Pairing of 15 active spin-½ atoms in shells of a circular trap: quasi-spin bounds

Above six frozen levels, the model keeps three levels at ε = 0, 1, 2 (in model units), with room for 7, 8, 9 time-reversed pairs. Of the 15 spin-½ atoms, one in level 2 stays unpaired (seniority 1), and its fixed energy 1 is left out. With p_j pairs in level j, and S₊ = Σ S_j₊ creating a pair in any state,
H = 2 p₂ + 4 p₃ − G S₊S₋, G = 0.15.
Bound the lowest energy E in this sector.

Bounds are rounded outwards (lower ones down, upper ones up), and the terms that go into them to the safe side. Gaps come from the printed numbers, unless stated otherwise.

Blocking leaves Ω = 7, 7, 9 places for 7 pairs. The levels are quasi-spins 7/2, 7/2, 9/2, with S_j₊S_j₋ = p_j(Ω_j − p_j + 1). The Fermi sea p = (7, 0, 0) gives E ≤ 0 − 0.15·(7·1) = −1.05. The total quasi-spin is ≤ 23/2, so its Casimir gives S₊S₋ ≤ 7·17 = 119 and E ≥ 0 − 0.15·119 = −17.85. The state φ that attains 119 fills each level to 7/23, and has energy (7/23)·50 − 17.85 ≤ −2.63.

Pair vibrations (RPA). Close the lowest level, with seven pairs and energy 0. Let b = S_j₋/√Ω_j above and S_j₊/√Ω_j below. Then b†b is at most the number of excitations and [b, b†] ≤ 1, so Bogoliubov's sum of squares for true bosons, if stable, still bounds H from below. Give the bosons the coupling 0.058, and bound the other 0.092 of G by the Casimir. The modes solve
7/z + 7/(2 − z) + 9/(4 − z) = 1/0.058.
At z = 0.834 the left side is at most 8.394 + 6.004 + 2.843 < 1/0.058, so this chemical potential is stable, and the root below that is ≤ 0.834. Its shift from the closed level gives the zero-point energy, so E ≥ 0 − (0.834 − 0) − 0.092·119 ≥ −11.79.

Cauchy–Schwarz. With weights w = 0.38, 0.33, 0.29 of sum 1, S₊S₋ ≤ Σ S_j₊S_j₋/w_j, so H ≥ Σ f_j(p_j) with convex f_j:
f₁ = −(0.15/0.38) p(8 − p), increments −2.76, −1.97, −1.18, −0.39, 0.39, 1.18, 1.97
f₂ = 2 p − (0.15/0.33) p(8 − p), increments −1.18, −0.27, 0.64, 1.55, 2.45, 3.36, 4.27
f₃ = 4 p − (0.15/0.29) p(10 − p), increments −0.66, 0.38, 1.41, 2.45, …, 7.62
The 7 smallest increments end at −0.27 (next: 0.38) and give p = (4, 2, 1), so E ≥ −6.316 − 1.455 − 0.656 ≥ −8.43.

Barta. No off-diagonal element of H is positive, so E is at least the least local energy Hψ/ψ of any ψ > 0. With the amplitude Π x_j^p_j on each placement of the 7 pairs, Hψ/ψ = Σ 2ε_j p_j − G[7 + (Σ p_j/x_j)(Σ (Ω_j − p_j) x_j)]. For x = 1, 0.504, 0.337, the five lowest of the 36 fillings p and the highest are
(0, 0, 7): 28 − 0.15·(7 + 20.772·11.202) ≥ −7.96
(0, 7, 0): 14 − 0.15·(7 + 13.889·10.033) ≥ −7.96
(7, 0, 0): 0 − 0.15·(7 + 7·6.561) ≥ −7.94
(0, 1, 6): 26 − 0.15·(7 + 19.789·11.035) ≥ −7.81
(0, 6, 1): 16 − 0.15·(7 + 14.873·10.2) ≥ −7.81
(4, 0, 3): 12 − 0.15·(7 + 12.903·8.55) ≥ −5.60
So E ≥ −7.96.

Two-level pieces. Write H as a sum of two pieces, each with one step of the spectrum and a share of G, so that E is at least the sum of their minima. With q pairs above level k, a piece is tridiagonal in q, for two quasi-spins that Perron–Frobenius makes maximal.
k | piece | quasi-spins | q | lowest ≥
1 | 2 q − 0.09 S₊S₋ | 7/2, 8 | 0 to 7 | −3.319
2 | 2 q − 0.06 S₊S₋ | 7, 9/2 | 0 to 7 | −4.380
Piece 1 has diagonal (−0.63, −0.52, −0.05, 0.78, 1.97, 3.52, 5.43, 7.7) and off-diagonal −0.09·(√112, √360, √630, √832, 30, √792, √490). Shifted by 3.319, its pivots are 2.69, 2.46, 2.08, 1.65, 1.21, 0.798, 0.707, 5.4 > 0.
Piece 2 has diagonal (−3.36, −1.78, 0.04, 2.1, 4.4, 6.94, 9.72, 12.74) and off-diagonal −0.06·(√504, √864, √1050, √1056, 30, √624, √294). Shifted by 4.380, its pivots are 1.02, 0.821, 0.632, 0.501, 1.20, 8.62, 13.8, 17 > 0.
Summing both, E ≥ −7.70.

The projected BCS state (S₁₊ + 0.5 S₂₊ + 0.3 S₃₊)⁷|blocked⟩/7! has a squared norm of about 205, the t⁷ coefficient of (1 + t)⁷ (1 + 0.25 t)⁷ (1 + 0.09 t)⁹. It has ⟨p⟩ ≈ 4.22, 1.81, 0.969 and, from unrounded values, Σ 2ε_j⟨p_j⟩ ≤ 7.48888 and ⟨S₊S₋⟩ ≥ 94.16872, so E ≤ 7.48888 − 0.15·94.16872 ≤ −6.6364. Barta's least and greatest local energies Hψ/ψ for a converged ψ > 0 (36 components, 20 ms) give −6.6449 ≤ E ≤ −6.6448, with ⟨p⟩ ≈ 4.24, 1.81, 0.949. That upper bound is a gain of 5.5948 on the sea, of which this projected state misses 0.15%.

The column G = 0.15 gives the gap from each lower bound above to −6.6448, as a share of that gain. The other two use their own gains, and retuned, unrounded bounds.
method | G = 0.0375 | G = 0.15 | G = 0.6 | time
Casimir | 5033% | 200% | 27% | <1 ms
bosons | 7.9% | 92% | 15% | 40 ms
Cauchy–Schwarz | 1.1% | 32% | 15% | 40 ms
Barta | 430% | 24% | 0.74% | 20 ms
two-level pieces | 68% | 19% | 0.59% | 10 ms